Weighted cluster bounds for the spinless t–V model on a chain with four-rings and four sites per cell at n = 3/8

Spinless fermions move on an infinite one-dimensional lattice with sites A, B, C and D in each cell. Each cell's bonds, with the far end's cell offset in brackets, are of two types:
  α: A–C, B–D, A–C(1), B–D(1)
  β: C–D, C–D(1)
Coordination numbers are 2 for A and B, and 4 for C and D.

  H = Σ_bonds [−t T_ij + V n_i n_j],

with T_ij = c†_i c_j + h.c. and n_i = c†_i c_i. Here t = 1 and V = 6. There are n = 3/8 fermions per site, or 3/2 per cell, and e is the ground-state energy per site. How well do clusters of 2 to 14 sites bound e from below?

Bounds are rounded outwards (lower ones down, upper ones up), and levels are rounded down unless marked “about”. Unless stated otherwise, gaps and percentages come from the printed numbers.

Single bonds. Sharing each site's terms equally among its bonds writes H − μ Σ n_i, with μ = −2.8, as a sum of two-site operators h.
  α, 4 per cell (1 = A, 2 = C): h = −T_12 + 6 n_1 n_2 + 1.4 n_1 + 0.7 n_2. With N = 0 to 2 fermions the lowest levels are 0, 1.05 − 0.05√449 ≥ −0.0095 and 8.1.
  β, 2 per cell (1 = C, 2 = D): h = −T_12 + 6 n_1 n_2 + 0.7(n_1 + n_2). The levels are 0, −0.3 and 7.4.
A cell has ⟨Σ n_i⟩ = 1.5, so e ≥ [4 × (−0.0095) + 2 × (−0.3) − 2.8 × 1.5]/4 = −1.2095.

Upper bounds come from trial states. Uncorrelated sites, filled at random, have energy 81/64. A Hartree–Fock state in a quadrupled cell (densities that differ by up to 0.89 on equivalent sites) gives e ≤ −0.3155. Matrix-product states of bond dimension 16, 40 and 100 give e ≤ −0.3718, −0.3733 and −0.3735. A gap is the distance from a lower bound to −0.3735, relative to the energy 81/64 + 0.3735 ≈ 1.6391 gained over the uncorrelated sites.

Anderson's clusters. Averaging a ground state over the lattice's symmetries keeps its energy and gives equivalent terms equal means. The equivalent sites are A ~ B and C ~ D. So if a cluster operator h has the same total coefficient, for each type of term, as one cell of H − μ Σ n_i, then 4e − 1.5μ = ⟨h⟩, which is at least the lowest level λ of h over all sectors of particle number. Each bound has its own best μ, and a cluster's means refer to a mixture of the lowest states of h with the right density. The table gives the lower bound on e when each total is shared equally, and when the shares are optimized. Sites are named by position, so B1 is site B of cell 1.
row | sites | shape | bonds | largest sector | equal weights | optimized | gap | seconds
(a) | A0 C0 D1 | path | 1α 1β | 3 | −1.1010 | −0.9823 | 37% | <0.1
(b) | A0 C0 C1 D1 | 4-ring | 2α 2β | 6 | −0.7292 | −0.7179 | 21% | <0.1
(c) | A0 B0 C0 D0 D1 | 4-ring, one dangling site | 3α 2β | 10 | −0.6644 | −0.6517 | 17% | <0.1
(d) | A0 A1 C1 D1 D2 | star | 2α 2β | 10 | −0.6003 | −0.5964 | 14% | <0.1
(e) | A0 B0 C0 D0 C1 D1 | two 4-rings | 4α 3β | 20 | −0.6565 | −0.6130 | 15% | 0.1
(f) | A0 B0 C0 B1 C1 D1 | 4-ring, two dangling sites | 4α 2β | 20 | −0.5559 | −0.5059 | 8.1% | <0.1
(g) | A0 B0 C0 D0 B1 C1 D1 | two 4-rings, one dangling site | 5α 3β | 35 | −0.5507 | −0.4577 | 5.1% | 0.1
(h) | A0 B0 C0 D0 B1 C1 D1 D2 | three 4-rings | 6α 4β | 70 | −0.5588 | −0.4456 | 4.4% | 0.1
(i) | A0 B0 C0 A1 B1 C1 D1 D2 | two 4-rings, two dangling sites | 6α 3β | 70 | −0.4906 | −0.4335 | 3.7% | 0.1
(j) | A0 B0 C0 D0 A1 B1 C1 D1 D2 | three 4-rings, one dangling site | 7α 4β | 126 | −0.5185 | −0.4260 | 3.2% | 0.4
(k) | A0 B0 C0 D0 A1 B1 C1 D1 C2 D2 | four 4-rings | 8α 5β | 252 | −0.5073 | −0.4204 | 2.9% | 0.5
(l) | A0 B0 C0 A1 B1 C1 D1 B2 C2 D2 | three 4-rings, two dangling sites | 8α 4β | 252 | −0.4950 | −0.4182 | 2.7% | 0.5
(m) | A0 B0 C0 D0 A1 B1 C1 D1 B2 C2 D2 D3 | five 4-rings | 10α 6β | 924 | −0.4791 | −0.4036 | 1.8% | 1
(n) | A0 B0 C0 A1 B1 C1 D1 A2 B2 C2 D2 D3 | four 4-rings, two dangling sites | 10α 5β | 924 | −0.4502 | −0.4049 | 1.9% | 1
(o) | A0 B0 C0 D0 A1 B1 C1 D1 A2 B2 C2 D2 C3 D3 | six 4-rings | 12α 7β | 3432 | −0.4650 | −0.3964 | 1.4% | 6
(p) | A0 B0 C0 A1 B1 C1 D1 A2 B2 C2 D2 B3 C3 D3 | five 4-rings, two dangling sites | 12α 6β | 3432 | −0.4486 | −0.3951 | 1.3% | 5
With equal weights (e), (h), (j), (k), (l) and (o) each lose to some smaller cluster. Optimized, (h) with 8 sites beats every equal-weight row. At equal size, optimized (d) beats (c), (f) beats (e), (i) beats (h), (l) beats (k) and (p) beats (o) despite having fewer bonds.

Number the sites as listed, from 1. Row (a) has bonds α 12, β 23. Its optimized weights, at μ = 0.54, round to
  h = −4 T_12 − 2 T_23 + 24 n_1 n_2 + 12 n_2 n_3 − 1.08 n_1 + 1.43 n_2 − 2.51 n_3.
With 0, 1, 2, … fermions the lowest levels are about 0.00, −4.738, −4.749, 33.84. The proved minimum gives e ≥ [−4.7487 + 0.54 × 1.5]/4 ≥ −0.9847. A separate certificate, not shown, has less rounded coefficients, and its own minimum over all particle numbers gives −0.9823.

Row (d) has bonds α 13 23, β 34 35. Its optimized weights, at μ = 0.73, round to
  h = −4(T_13 + T_23)/2 − 2(T_34 + T_35)/2 + 24(n_1 n_3 + n_2 n_3)/2 + 12(n_3 n_4 + n_3 n_5)/2 − 1.46(n_1 + n_2)/2 + 0.18 n_3 − 1.64(n_4 + n_5)/2.
The levels are about 0.00, −3.480, −2.80, −3.06, −3.480, 33.08. The proved minimum gives e ≥ [−3.4805 + 0.73 × 1.5]/4 ≥ −0.5964.

Row (f) has bonds α 13 15 26 46, β 36 56. Its optimized weights, at μ = 0.77, round to
  h = −1.09(T_13 + T_15)/2 − 2.91(T_26 + T_46)/2 − 2(T_36 + T_56)/2 + 7.94(n_1 n_3 + n_1 n_5)/2 + 16.06(n_2 n_6 + n_4 n_6)/2 + 12(n_3 n_6 + n_5 n_6)/2 + 0.22 n_1 − 1.76(n_2 + n_4)/2 − (n_3 + n_5)/2 − 0.54 n_6.
The levels are about 0.00, −3.180, −3.178, −3.180, −3.177, 5.09, 32.92. The proved minimum gives e ≥ [−3.1799 + 0.77 × 1.5]/4 ≥ −0.5063. A separate certificate with less rounded coefficients gives −0.5059.

Row (i) has bonds α 13 16 27 46 57 58, β 37 67 68. In its certificate, at μ = 0.85, h is the sum over rows of the coefficient times the average of the operators.
operators | equal share | mean at equal shares (uncertified) | optimized coefficient, rounded
T_ij on α bonds, total −4:
  T_13, T_58 | 1/3 | 0.77 | −0.54
  T_16, T_57 | 1/3 | 0.25 | −2.36
  T_27, T_46 | 1/3 | 0.40 | −1.1
T_ij on β bonds, total −2:
  T_37, T_68 | 2/3 | 0.25 | −1.07
  T_67 | 1/3 | 0.06 | −0.93
n_i n_j on α bonds, total 24:
  n_1 n_3, n_5 n_8 | 1/3 | 0.003 | 6.45
  n_1 n_6, n_5 n_7 | 1/3 | 0.01 | 6.42
  n_2 n_7, n_4 n_6 | 1/3 | 0.01 | 11.13
n_i n_j on β bonds, total 12:
  n_3 n_7, n_6 n_8 | 2/3 | 0.01 | 4.44
  n_6 n_7 | 1/3 | 0.01 | 7.56
n_i on A and B, total −1.7:
  n_1, n_5 | 1/2 | 0.43 | −0.63
  n_2, n_4 | 1/2 | 0.50 | −1.07
n_i on C and D, total −1.7:
  n_3, n_8 | 1/2 | 0.43 | −0.79
  n_6, n_7 | 1/2 | 0.15 | −0.91
The levels are about 0.00, −2.44, −3.010, −3.009, −3.007, −0.07, 3.19, 13.42, 32.60. The proved minimum gives e ≥ [−3.0102 + 0.85 × 1.5]/4 = −0.4338. A separate certificate with less rounded coefficients gives −0.4335. Equal weights let ⟨T_13⟩ exceed ⟨T_16⟩ by 0.52, and the optimum brings both to about 0.46.

Reweighting (i) gains 0.0571, or 49% of its gap at equal weights. By the unrounded bounds of separate runs, reweighting only T_ij gives 84% of that gain, only n_i gives 51% and only n_i n_j gives 16%. Reweighting all but T_ij gives 65%, all but n_i gives 98% and all but n_i n_j gives 84%.

The gap 0.0600 of (i) splits among the terms of H by the difference of their uncertified means:
term | coefficient per site | mean in the bound | in the best trial state | part of the gap
T_ij on α bonds | −1 | 0.4586 | 0.4093 | 0.049
T_ij on β bonds | −0.5 | 0.1163 | 0.0847 | 0.016
n_i n_j on α bonds | 6 | 0.0083 | 0.0084 | 0.001
n_i n_j on β bonds | 3 | 0.0113 | 0.0093 | −0.006

Result: −0.3951 ≤ e ≤ −0.3735, a gap of 1.3%. The lower bound comes from row (p), by a separate certificate that is not shown. The best mean-field energy found, −0.3155, is too high by 0.0580 to 0.0796.